Conditions for an energy difference from 2-RDM bounds: 7 electrons in 8 orbitals of CN at 1.14 Å

CN, with its nuclei 1.14 Å apart along z. We keep 7 electrons in 8 localized ROHF/cc-pVDZ orbitals of the doublet, and freeze the other 6. Filled in the mean field: 1 = sp(N), 2 = πx(C–N), 3 = πy(C–N). Half filled: 4 = sp(C). Empty: 5 = πx*(C–N), 6 = πy*(C–N), 7 = outer πy(C–N), 8 = outer πx(C–N). Outer orbitals lie beyond the valence shells.

H = Σ h_pq E_pq + ½ Σ (pq|rs)(E_pq E_rs − δ_qr E_ps), where E_pq = a_p†a_q + b_p†b_q, and a and b annihilate up and down electrons. Our bounds are for this finite model, defined by these rounded integrals, with h_pq = h_qp, (pq|rs) = (qp|rs) = (rs|pq) and all others zero. Repulsion integrals under 12 were replaced by their mean field. All energies are in millihartree.
h11 = −3586, h22 = −3373, h33 = −3373, h44 = −2944, h55 = −3008, h66 = −3008, h77 = −1938, h88 = −1938, h14 = −25, h25 = 301, h28 = 523, h36 = 301, h37 = 523, h58 = 20, h67 = 20
(11|11) = 744, (11|22) = 486, (11|33) = 486, (11|44) = 316, (11|55) = 502, (11|66) = 502, (11|77) = 347, (11|88) = 347, (22|22) = 539, (22|33) = 495, (22|44) = 431, (22|55) = 532, (22|66) = 494, (22|77) = 390, (22|88) = 417, (33|33) = 539, (33|44) = 431, (33|55) = 494, (33|66) = 532, (33|77) = 417, (33|88) = 390, (44|44) = 654, (44|55) = 479, (44|66) = 479, (44|77) = 399, (44|88) = 399, (55|55) = 557, (55|66) = 513, (55|77) = 398, (55|88) = 423, (66|66) = 557, (66|77) = 423, (66|88) = 398, (77|77) = 375, (77|88) = 344, (88|88) = 375
(12|12) = 44, (13|13) = 44, (14|14) = 30, (15|15) = 64, (16|16) = 64, (23|23) = 22, (24|24) = 22, (25|25) = 153, (26|26) = 15, (28|28) = 63, (34|34) = 22, (35|35) = 15, (36|36) = 153, (37|37) = 63, (45|45) = 45, (46|46) = 45, (47|47) = 14, (48|48) = 14, (56|56) = 22, (58|58) = 60, (67|67) = 60, (78|78) = 16
(11|14) = 86, (11|25) = −165, (11|28) = −74, (11|36) = −165, (11|37) = −74, (11|58) = 38, (11|67) = 38, (22|25) = −39, (22|28) = −98, (22|36) = −34, (22|37) = −92, (22|58) = −14, (22|67) = −13, (33|25) = −34, (33|28) = −92, (33|36) = −39, (33|37) = −98, (33|58) = −13, (33|67) = −14, (44|14) = −61, (44|25) = 103, (44|28) = −92, (44|36) = 103, (44|37) = −92, (44|58) = −75, (44|67) = −75, (55|25) = −22, (55|28) = −112, (55|36) = −21, (55|37) = −101, (55|58) = −26, (55|67) = −23, (66|25) = −21, (66|28) = −101, (66|36) = −22, (66|37) = −112, (66|58) = −23, (66|67) = −26, (77|25) = 16, (77|28) = −60, (77|36) = 22, (77|37) = −59, (77|58) = −27, (77|67) = −29, (88|25) = 22, (88|28) = −59, (88|36) = 16, (88|37) = −60, (88|58) = −29, (88|67) = −27
(12|15) = −47, (13|16) = −47, (14|25) = −50, (14|36) = −50, (14|58) = 20, (14|67) = 20, (15|45) = −12, (16|46) = −12, (23|56) = 19, (23|78) = 13, (24|45) = 26, (25|36) = 123, (25|58) = −72, (25|67) = −59, (26|35) = 15, (28|37) = 49, (28|58) = 18, (28|67) = 14, (34|46) = 26, (36|58) = −59, (36|67) = −72, (37|58) = 14, (37|67) = 18, (56|78) = 13, (58|67) = 46

Let Δ be the energy of the lowest singlet with 6 electrons less that of the lowest doublet with 7, which is an ionization energy within these orbitals. The difference of two lower bounds only estimates Δ. A rigorous window takes each lower bound against the other state's upper bound, so its width is the sum of the two gaps. Which conditions narrow it? The variational 2-RDM (two-electron reduced density matrix) lower bound, or bootstrap, is a semidefinite program. Its unknowns are the one- and two-body moments (expectation values), and it minimizes ⟨H⟩ under conditions that the true state meets. The moments that it finds, the minimizer, need not be those of any state. They can be taken real, and averaged over spin rotations and the changes of orbitals' signs that leave H unchanged. For an open shell, averaging over rotations makes the program smaller but the bound weaker. We start with the sum rules ⟨N⟩ = 7, ⟨E_pq N⟩ = 7⟨E_pq⟩ and ⟨S²⟩ = ¾ for the doublet, or ⟨N⟩ = 6, ⟨E_pq N⟩ = 6⟨E_pq⟩ and ⟨S²⟩ = 0 for the singlet, and with ⟨O†O⟩ ≥ 0 for every O that removes two electrons (the P condition), adds two (Q) or moves one (G). At each step we try further conditions, going on to larger ones, up to a limit, if none gains much. We shortlist them by their results, and from that list keep for both states the cheapest that narrows the window at least half as much as the best. Where a cost differs between the states we give the larger.

For orbital 1, say, α1 = a1†a1, β1 = b1†b1, α1′ = 1 − α1, n1 = E11, m1 = 2 − n1, q1 = n1 − 1, S1 is its spin, and z1, s1 and d1 project on zero, single and double occupation. Numbers are computed in floating point unless they are called proved. Proved bounds are rounded outwards. Unproved energies and gains can be off by 1 in their last digit, as we round them so that they add up. Working uses the printed numbers, an expectation value given without working uses the unrounded moments, and a 0 may be a small number rounded.

The upper bounds come from trial states. Their main configurations are given as the number of electrons in each orbital, with their weights rounded down.
With 7 electrons, the lowest doublet eigenvector is at −13963.315, with 22210000 89.3%, 21111100 2.0%, 20212000 1.5%, 22010200 1.5%, 12220000 1.1%, 21211000 0.91%.
With 6 electrons, the lowest singlet eigenvector is at −13453.098, with 22200000 43.0%, 12210000 39.8%, 11211000 3.7%, 12110100 3.7%, 21101100 0.93%, 11111100 0.80%.
They put Δ at 510.217.

Step 1. P, Q and G leave gaps of 20.973 and 26.379. So the difference of the two lower bounds has an error of −5.406, and the window on Δ has width 47.352.

We look at the doublet. We show a few of the moments, rounded, in units of 10⁻³. We mostly pick ones that differ a lot from the trial state's, or that a test below depends on.
moment | meaning | trial state | minimizer
d5 | πx*(C–N) doubly occupied | 20 | 38
m1 | holes in sp(N) | 32 | 53
q4 | excess electrons in sp(C) | 23 | 60
s4 | sp(C) singly occupied | 975 | 936
S2·S5 | spin correlation of πx(C–N) and πx*(C–N) | −15 | −18
E52 | an electron from πx(C–N) to πx*(C–N) | −16 | −21
E52E63 | electrons from πx(C–N) to πx*(C–N) and from πy(C–N) to πy*(C–N) | −268 | −323
Against the trial state, the minimizer changes the terms of H that move no electrons by +27.15. Among the others, it saves most on moving two electrons from πx(C–N) and πy(C–N) to πx*(C–N) and πy*(C–N) (−12.43), then an electron from πx(C–N) to πx*(C–N) (−7.20), then an electron from πy(C–N) to πy*(C–N) (−7.20).

To find the numbered tests, we scan thousands of simple inequalities at the minimizer, and pick a few that it breaks, favouring short ones with a large estimated gain. For contrast, we sometimes add one that it meets.

(1) W = S2·S5 − S3·S5 vanishes unless πx*(C–N) has an unpaired electron. If only orbital 2 has one too, W ≥ −¾, and if only 3 has, W ≥ −¼. If both have, W is 0 in the quartet and ±½√3 in the doublets. So, rounding down, W ≥ −⅞ s5.
⟨⅞ s5 + S2·S5 − S3·S5⟩ = ⅞(15) + (−18) − 7 ≈ −11.9, which is impossible. The trial state gives 12.4.

We look at the singlet.
moment | meaning | trial state | minimizer
m3n6 | holes in πy(C–N) times electrons in πy*(C–N) | 132 | 181
n5n6 | electrons in πx*(C–N) times electrons in πy*(C–N) | 34 | 92
S2·S4 | spin correlation of πx(C–N) and sp(C) | 8 | −69
S3·S4 | spin correlation of πy(C–N) and sp(C) | 8 | −69
E52E63 | electrons from πx(C–N) to πx*(C–N) and from πy(C–N) to πy*(C–N) | −237 | −288
Against the trial state, the minimizer changes the terms of H that move no electrons by +0.01. Among the others, it saves most on moving two electrons from πx(C–N) and πy(C–N) to πx*(C–N) and πy*(C–N) (−13.26), then an electron from πx(C–N) to πx*(C–N) (−8.64), then an electron from πy(C–N) to πy*(C–N) (−8.64).

(2) X = m3 − n6, or 2 less the electrons in πy(C–N) and πy*(C–N), takes integer values, so X² ≥ X.
⟨X⟩ = ⟨m3 − n6⟩ = 232 − 113 = 119
⟨X²⟩ = ⟨m3 + n6 + 2 z3 + 2 d6 − 2 m3n6⟩ = 232 + 113 + 2(22) + 2(30) − 2(181) = 87
⟨½X(X − 1)⟩ = ½(87) − ½(119) = −16, which is impossible. The trial state gives 10.

(3) An odd number of electrons in πy(C–N), πx*(C–N) and πy*(C–N) leaves a net spin. With Y = m3 + n5 − n6 − 1 and T = S3 − S5 + S6, Y + 2Tz is odd, so its square is at least 1, and averaging over rotations gives 3Y² + 4T² ≥ 3.
⟨Y²⟩ = ⟨1 − m3 − n5 + 3 n6 + 2 z3 + 2 d5 + 2 d6 + 2 m3n5 − 2 m3n6 − 2 n5n6⟩ = 1000 − 232 − 113 + 3(113) + 2(22) + 2(30) + 2(30) + 2(55) − 2(181) − 2(92) = 722
⟨T²⟩ = ⟨¾ s3 + ¾ s5 + ¾ s6 − 2 S3·S5 + 2 S3·S6 − 2 S5·S6⟩ = ¾(189) + ¾(54) + ¾(54) − 2(9) + 2(−30) − 2(−4) ≈ 153
⟨3Y² + 4T² − 3⟩ = 3(722) + 4(153) − 3000 = −222, which is impossible. The trial state gives 231. Mixing in 222/453 ≈ 49% of the trial state would repair it, so alone it can close at most that much of the gap.

Erdahl's T1 condition is ⟨O†O + OO†⟩ ≥ 0 for any sum O of products of three annihilators. The three-body terms cancel. T2 is like T1, but for products of a creator followed by two annihilators. T2′ extends T2 by letting each of its two squares add its own single annihilators, on any of the same orbitals, to O. Braces limit O to some orbitals. Three sets in braces give the orbitals for each of O's three factors. We can ask that a few orbitals have a positive reduced density matrix, with only the electron numbers and spins that the other orbitals can complete. Its higher moments are new unknowns, shared with any other condition on those orbitals.
A condition's cost is its number of Lagrange multipliers: one for an equation or inequality, and r(r + 1)/2 for each spin block with r rows, which makes 6304 for P, Q and G. Its gain is the rise in the bound when we add it and solve again.
To search for good orbitals for a type of condition, we estimate the gains of many choices for one state, solve with up to three of the most promising, and list the best for that state. Other candidates may just take the orbitals of a numbered test. In all we solve with 12 conditions, and list 9.
condition | cost | doublet's gain | singlet's gain | error | width
(3) alone | 1 | 0.164 | 0.563 | −5.007 | 46.625
density matrix of {3,6} | 15 | 0.236 | 0.344 | −5.298 | 46.772
(2) for every choice of orbitals | 28 | 0.050 | 0.537 | −4.919 | 46.765
T1 on {1,4,5} | 37 | 0.217 | 1.493 | −4.130 | 45.642
density matrix of {2,3,5} | 105 | 0.447 | 0.593 | −5.260 | 46.312
(3) for every choice of orbitals | 168 | 0.239 | 0.766 | −4.879 | 46.347
density matrices of {1,3,6}, {2,5,6} and {3,5,6} | 315 | 3.123 | 5.608 | −2.921 | 38.621
T2 on {3,5,6} | 423 | 1.166 | 1.137 | −5.435 | 45.049
T2′ on {5,6}†{5,6}{2,3,6} | 520 | 2.642 | 2.781 | −5.267 | 41.929
We keep the density matrices of {1,3,6}, {2,5,6} and {3,5,6}, and the gaps become 17.850 and 20.771.

Step 2. The singlet has the larger gap.
moment | meaning | trial state | minimizer
m2 | holes in πx(C–N) | 119 | 203
m2n5 | holes in πx(C–N) times electrons in πx*(C–N) | 132 | 169
S3·S4 | spin correlation of πy(C–N) and sp(C) | 8 | −48
E23E65 | electrons from πy(C–N) to πx(C–N) and from πx*(C–N) to πy*(C–N) | −90 | −126
E52E63 | electrons from πx(C–N) to πx*(C–N) and from πy(C–N) to πy*(C–N) | −237 | −281

The negative eigenvalues of the whole T1 matrix, over spin orbitals, add up to −466 in those units, with most weight on products of the orbitals 235 (14%), 146 (11%), 145 (10%) and 236 (7%). Those of T2 add up to −1358, led by 3†14 (5%), 2†14 (5%), 5†25 (4%) and 4†25 (3%).

(4) This tests the amplitude for moving two electrons from πy(C–N) and πx*(C–N) to πx(C–N) and πy*(C–N) with the T1 operators u = a2b3a5, v = a2b2a6 and w = b2a3a5, writing (u,v) for ⟨u†v + vu†⟩.
(u,u) = ⟨α2β3α5 + α2′β3′α5′⟩ = ⟨½ n5 + ¼ m2m3 − ¼ m2n5 − ¼ m3n5 − ⅓ S2·S3 + ⅓ S2·S5 − ⅓ S3·S5⟩ = ½(112) + ¼(38) − ¼(169) − ¼(61) − ⅓(−12) + ⅓(−34) − ⅓(8) = −2, which is already impossible
(v,v) = ⟨α2β2α6 + α2′β2′α6′⟩ = ⟨½ n6 + z2 − ½ m2n6⟩ = ½(123) + 30 − ½(73) = 55
(w,w) = ⟨β2α3α5 + β2′α3′α5′⟩ = ⟨½ n5 + ¼ m2m3 − ¼ m2n5 − ¼ m3n5 − ⅓ S2·S3 − ⅓ S2·S5 + ⅓ S3·S5⟩ = ½(112) + ¼(38) − ¼(169) − ¼(61) − ⅓(−12) − ⅓(−34) + ⅓(8) = 26
(u,v) = ⟨a6†b2†b3a5⟩ = ⟨⅓ E23E65 + ⅙ E63E25⟩ = ⅓(−126) + ⅙(132) = −20
(u,w) = ⟨−a2†b3†b2a3⟩ = ⟨⅔ S2·S3⟩ = ⅔(−12) = −8
(v,w) = ⟨−a2†a6†a5a3⟩ = ⟨−⅙ E23E65 + ⅙ E63E25⟩ = −⅙(−126) + ⅙(132) = 43
For O = 3u + 2v − w, (O,O) = 9(−2) + 4(55) + 26 + 12(−20) − 6(−8) − 4(43) = −136, which is impossible. The trial state gives 78. So alone it can close at most 136/214 ≈ 64% of the gap.

(5) An odd number of electrons in πx(C–N), πy(C–N) and πx*(C–N) leaves a net spin. With Y = m2 + m3 − n5 − 1 and T = S2 + S3 + S5, Y + 2Tz is odd, so 3Y² + 4T² ≥ 3.
⟨Y²⟩ = ⟨1 − m2 − m3 + 3 n5 + 2 z2 + 2 z3 + 2 d5 + 2 m2m3 − 2 m2n5 − 2 m3n5⟩ = 1000 − 203 − 203 + 3(112) + 2(30) + 2(26) + 2(29) + 2(38) − 2(169) − 2(61) = 716
⟨T²⟩ = ⟨¾ s2 + ¾ s3 + ¾ s5 + 2 S2·S3 + 2 S2·S5 + 2 S3·S5⟩ = ¾(142) + ¾(152) + ¾(55) + 2(−12) + 2(−34) + 2(8) ≈ 186
⟨3Y² + 4T² − 3⟩ = 3(716) + 4(186) − 3000 = −108, which is impossible. The trial state gives 179.

Doublet or quartet limits O to that spin.
We solve with 19 conditions, and list 11.
condition | cost | doublet's gain | singlet's gain | error | width
(4) alone | 1 | 0.000 | 0.688 | −2.233 | 37.933
(5) for every choice of orbitals | 56 | 0.000 | 0.361 | −2.560 | 38.260
density matrix of {2,3,5} | 105 | 0.014 | 0.632 | −2.303 | 37.975
T2′ on {3,6}†{1,4}{1,4} | 139 | 0.105 | 0.483 | −2.543 | 38.033
T1 on {1,4}{1,4}{2,3,5,6} | 146 | 0.605 | 1.877 | −1.649 | 36.139
T1 on {1,4,5,6} | 220 | 0.238 | 1.514 | −1.645 | 36.869
T1 on {1,4}{2,3,6}{3,5,6} | 484 | 4.218 | 1.133 | −6.006 | 33.270
doublet T1 on {1,4,5}{1,4,6}{1,2,4,6} | 496 | 0.815 | 2.267 | −1.469 | 35.539
T1 on {1,2,4,5,6} | 875 | 1.888 | 3.085 | −1.724 | 33.648
quartet T2 on {1,2,4,5,6}†{2,4,5,6}{3,4,5,6} | 1275 | 3.337 | 2.224 | −4.034 | 33.060
T1 on {1,2,4,5}{1,2,4,5}{1,3,4,6} | 1411 | 4.222 | 4.531 | −2.612 | 29.868
We keep T1 on {1,4}{2,3,6}{3,5,6}, and the gaps become 13.632 and 19.638. The window is narrower, but the two errors cancel less well than before.

Step 3. The singlet has the larger gap.
moment | meaning | trial state | minimizer
m2n5 | holes in πx(C–N) times electrons in πx*(C–N) | 132 | 172
S2·S4 | spin correlation of πx(C–N) and sp(C) | 8 | −43
S3·S4 | spin correlation of πy(C–N) and sp(C) | 8 | −36
E63 | an electron from πy(C–N) to πy*(C–N) | −122 | −123
E23E65 | electrons from πy(C–N) to πx(C–N) and from πx*(C–N) to πy*(C–N) | −90 | −123

(6) This tests the amplitude for moving two electrons from πy(C–N) and πx*(C–N) to πx(C–N) and πy*(C–N) with the T1 operators u = a2b3a5, v = a2b2a6 and w = b2a3a5.
(u,u) = ⟨α2β3α5 + α2′β3′α5′⟩ = ⟨½ n5 + ¼ m2m3 − ¼ m2n5 − ¼ m3n5 − ⅓ S2·S3 + ⅓ S2·S5 − ⅓ S3·S5⟩ = ½(113) + ¼(37) − ¼(172) − ¼(54) − ⅓(−12) + ⅓(−31) − ⅓(7) ≈ 0.6
(v,v) = ⟨α2β2α6 + α2′β2′α6′⟩ = ⟨½ n6 + z2 − ½ m2n6⟩ = ½(122) + 31 − ½(61) = 61.5
(w,w) = ⟨β2α3α5 + β2′α3′α5′⟩ = ⟨½ n5 + ¼ m2m3 − ¼ m2n5 − ¼ m3n5 − ⅓ S2·S3 − ⅓ S2·S5 + ⅓ S3·S5⟩ = ½(113) + ¼(37) − ¼(172) − ¼(54) − ⅓(−12) − ⅓(−31) + ⅓(7) ≈ 25.9
(u,v) = ⟨a6†b2†b3a5⟩ = ⟨⅓ E23E65 + ⅙ E63E25⟩ = ⅓(−123) + ⅙(130) ≈ −19.3
(u,w) = ⟨−a2†b3†b2a3⟩ = ⟨⅔ S2·S3⟩ = ⅔(−12) = −8
(v,w) = ⟨−a2†a6†a5a3⟩ = ⟨−⅙ E23E65 + ⅙ E63E25⟩ = −⅙(−123) + ⅙(130) ≈ 42
For O = 2u + v − w, (O,O) = 4(0.6) + 61.5 + 25.9 + 4(−19.3) − 4(−8) − 2(42) ≈ −39, which is impossible. The trial state gives 23.4.

(7) The spin of πx*(C–N) can't pair fully with πx(C–N) and sp(C) at once. They have spin j ≤ 1, and its product with a spin ½ is at least −(j + 1)/2. So S5·(S2 + S4) ≥ −s5.
⟨s5 + S2·S5 + S4·S5⟩ = 54.1 + (−31.5) + (−20) = 2.6, so it holds. The trial state gives 10.6.

We solve with 18 conditions, and list 11.
condition | cost | doublet's gain | singlet's gain | error | width
T1 on {2}{2,3}{5,6} | 24 | 0.053 | 0.458 | −5.601 | 32.759
T1 on {2,3,5,6} | 220 | 0.129 | 0.663 | −5.472 | 32.478
T1 on {4,6}{1,4,5}{1,2,4,6} | 423 | 0.143 | 2.312 | −3.837 | 30.815
T1 on {1,2,4,5,8} | 875 | 1.159 | 2.076 | −5.089 | 30.035
T1 on {1,2,4,5,6} | 875 | 0.487 | 2.937 | −3.556 | 29.846
T2′ on {1,2,4,5}†{1,4,5}{1,4,5} | 1068 | 0.375 | 1.315 | −5.066 | 31.580
doublet T1 on {1,2,4,5}{1,2,4,5}{2,3,4,5,6} | 1378 | 0.809 | 3.513 | −3.302 | 28.948
doublet T1 on {1,2,4,5}{1,2,4,6}{1,2,3,4,5} | 1770 | 0.977 | 4.464 | −2.519 | 27.829
density matrices of {1,2,4,5} and {1,3,4,6} | 1888 | 5.163 | 7.526 | −3.643 | 20.581
T1 on {1,2,3,4,5,6} | 2695 | 1.682 | 5.114 | −2.574 | 26.474
T2′ on {1,2,3,4,5}†{1,4}{1,4,5,6} | 2953 | 0.647 | 3.271 | −3.382 | 29.352
We keep the density matrices of {1,2,4,5} and {1,3,4,6}, and the gaps become 8.469 and 12.112.

In one more step we find no promising test that differs much from the earlier ones. We solve with 17 conditions, but the one that we would keep narrows the window by only 11%. We stop without it.

For comparison, P, Q and G would leave 10.107 and 14.543 with all of T1 at a cost of 15792, or 1.561 and 2.987 with all of T2′ at a cost of 164856.

For the member of the multiplet with Sz = S, which S₊ annihilates, instead of the average over rotations, P, Q and G alone would cost 18200 and leave an energy gap of 11.584 for the doublet.

For the conditions that we kept, the Lagrange multipliers write H as a constant plus terms with nonnegative expectation values (a sum-of-squares certificate, too long to print). Rounding them and the trial states, checking in exact arithmetic and rounding the result outwards proves −13971.785 ≤ E(doublet) ≤ −13963.315 and −13465.210 ≤ E(singlet) ≤ −13453.097.
So 498.105 ≤ Δ ≤ 518.688.